Bounds on Li₃⁷⁺ (equilateral triangle, R = 0.8 bohr) carried over from other molecules

Two electrons move in the continuum around fixed nuclei: Li(1), Li(2) and Li(3) form an equilateral triangle of side R, where R = 0.8. In atomic units Ĥ = h₁ + h₂ + 1/r₁₂, with h = −∇²/2 − 3/r_Li(1) − 3/r_Li(2) − 3/r_Li(3). Energies omit the nuclear repulsion, 3·9/0.8 = 33.75. The point group is D3h, with Li(1) at (0.46, 0, 0), Li(2) at (−0.23, 0.40, 0) and Li(3) at (−0.23, −0.40, 0). How well do certified results for other charges and sizes bound the energy E of its lowest singlet and triplet, with no new integral?

Bounds are rounded outwards (lower ones down, upper ones up), with L/κ and its weighted sum rounded down and the cost of missing charge up. Percentages come from the printed numbers.

Let another molecule have the certified lower bound L, and fit on some of these centres when enlarged κ times. Scaling gives κT − ΣZ/r + 1/r₁₂ ≥ L/κ with its charges Z, where T is the kinetic energy. Averaging over equivalent placings shares those charges out. From a library of solved molecules of comparable charge and size, a linear program picks some, with weights w that use no more repulsion than Ĥ has (Σw ≤ 1), and leave a share t = 1 − Σwκ ≥ 0 of T. If charges totalling z are missing once w is rounded down, they and tT are bounded like a hydrogenic atom, which costs z²/t for singlets and 5z²/(8t) for triplets. Then E is at least Σ wL/κ less that cost. Each row names a molecule, its charges and the centres that it is put on, and κ is the first two centres' distance here over that in the molecule (rounded up if irrational).

singlets of diatomics | L | κ | Z at Li(1) | L/κ | w
Li₂⁴⁺ (3, 3) on Li(1), Li(2) | −13.512 | 0.8/1.25 = 0.64 | 2 | −21.113 | 0.625
N₂¹²⁺ (7, 7) on Li(1), Li(2) | −79.698 | 0.8/0.5 = 1.6 | 14/3 | −49.812 | 0.375
weighted sum |  | 1 | 3 | −31.8752 | 1

No charge is missing, so E ≥ −31.8752.

singlets of up to three centres | L | κ | Z at Li(1) | L/κ | w
He₃⁴⁺ (2, 2, 2) on Li(1), Li(2), Li(3) | −10.830 | 0.8/1.25 = 0.64 | 2 | −16.922 | 0.666
B₃¹³⁺ (5, 5, 5) on Li(1), Li(2), Li(3) | −82.529 | 0.8/0.4 = 2 | 5 | −41.265 | 0.193
B₃¹³⁺ (5, 5, 5) on Li(1), Li(2), Li(3) | −63.712 | 0.8/0.6 = 4/3 | 5 | −47.784 | 0.14
weighted sum |  | 37459/37500 | 2.997 | −25.9240 | 0.999

With z = 3·0.003 and t = 41/37500, E ≥ −25.9240 − 0.0741 = −25.9981. From above, the library's best singlet trial function for this shape, that of He₃⁴⁺ (2, 2, 2) on Li(1), Li(2), Li(3), with κ = 0.64, has T ≤ 3.974, 1/r₁₂ ≤ 1.026 and Σ1/r ≥ 2.638 at Li(1)/Li(2)/Li(3), so E ≤ 3.974/0.64² + (1.026 − 9·2.638)/0.64 ≤ −25.791.

triplets of diatomics | L | κ | Z at Li(1) | L/κ | w
Li₂⁴⁺ (3, 3) on Li(1), Li(2) | −12.860 | 0.8/1.25 = 0.64 | 2 | −20.094 | 0.625
N₂¹²⁺ (7, 7) on Li(1), Li(2) | −73.831 | 0.8/0.5 = 1.6 | 14/3 | −46.145 | 0.375
weighted sum |  | 1 | 3 | −29.8632 | 1

No charge is missing, so E ≥ −29.8632.

triplets of up to three centres | L | κ | Z at Li(1) | L/κ | w
He₃⁴⁺ (2, 2, 2) on Li(1), Li(2), Li(3) | −9.498 | 0.8/1.25 = 0.64 | 2 | −14.841 | 0.666
B₃¹³⁺ (5, 5, 5) on Li(1), Li(2), Li(3) | −68.636 | 0.8/0.4 = 2 | 5 | −34.318 | 0.193
B₃¹³⁺ (5, 5, 5) on Li(1), Li(2), Li(3) | −57.098 | 0.8/0.6 = 4/3 | 5 | −42.824 | 0.14
weighted sum |  | 37459/37500 | 2.997 | −22.5029 | 0.999

With z = 3·0.003 and t = 41/37500, E ≥ −22.5029 − 0.0464 = −22.5493. From above, the library's best triplet trial function for this shape, that of He₃⁴⁺ (2, 2, 2) on Li(1), Li(2), Li(3), with κ = 0.64, has T ≤ 5.234, 1/r₁₂ ≤ 0.737 and Σ1/r ≥ 2.577 at Li(1)/Li(2)/Li(3), so E ≤ 5.234/0.64² + (0.737 − 9·2.577)/0.64 ≤ −22.309.

Solving this system directly shows the losses. In brackets is each bound's distance from the direct upper bound, relative to the ionization energy (the ion's ground energy, from a separate trial function, less this level's upper bound: −13.779 + 25.816 = 12.037 for ¹A₁′, −13.779 + 22.334 = 8.555 for ³E′):

spin | direct enclosure | direct, without electron repulsion | carried lower bounds | carried upper bound
singlet | [−25.81602557, −25.81601699] | −27.564 (15%) | −31.8752 (50%), −25.9981 (1.5%) | −25.791 (0.21%)
triplet | [−22.3341696, −22.3340861] | −23.509 (14%) | −29.8632 (88%), −22.5493 (2.5%) | −22.309 (0.29%)

The carried bounds alone put the triplet at least 3.2417 above the singlet.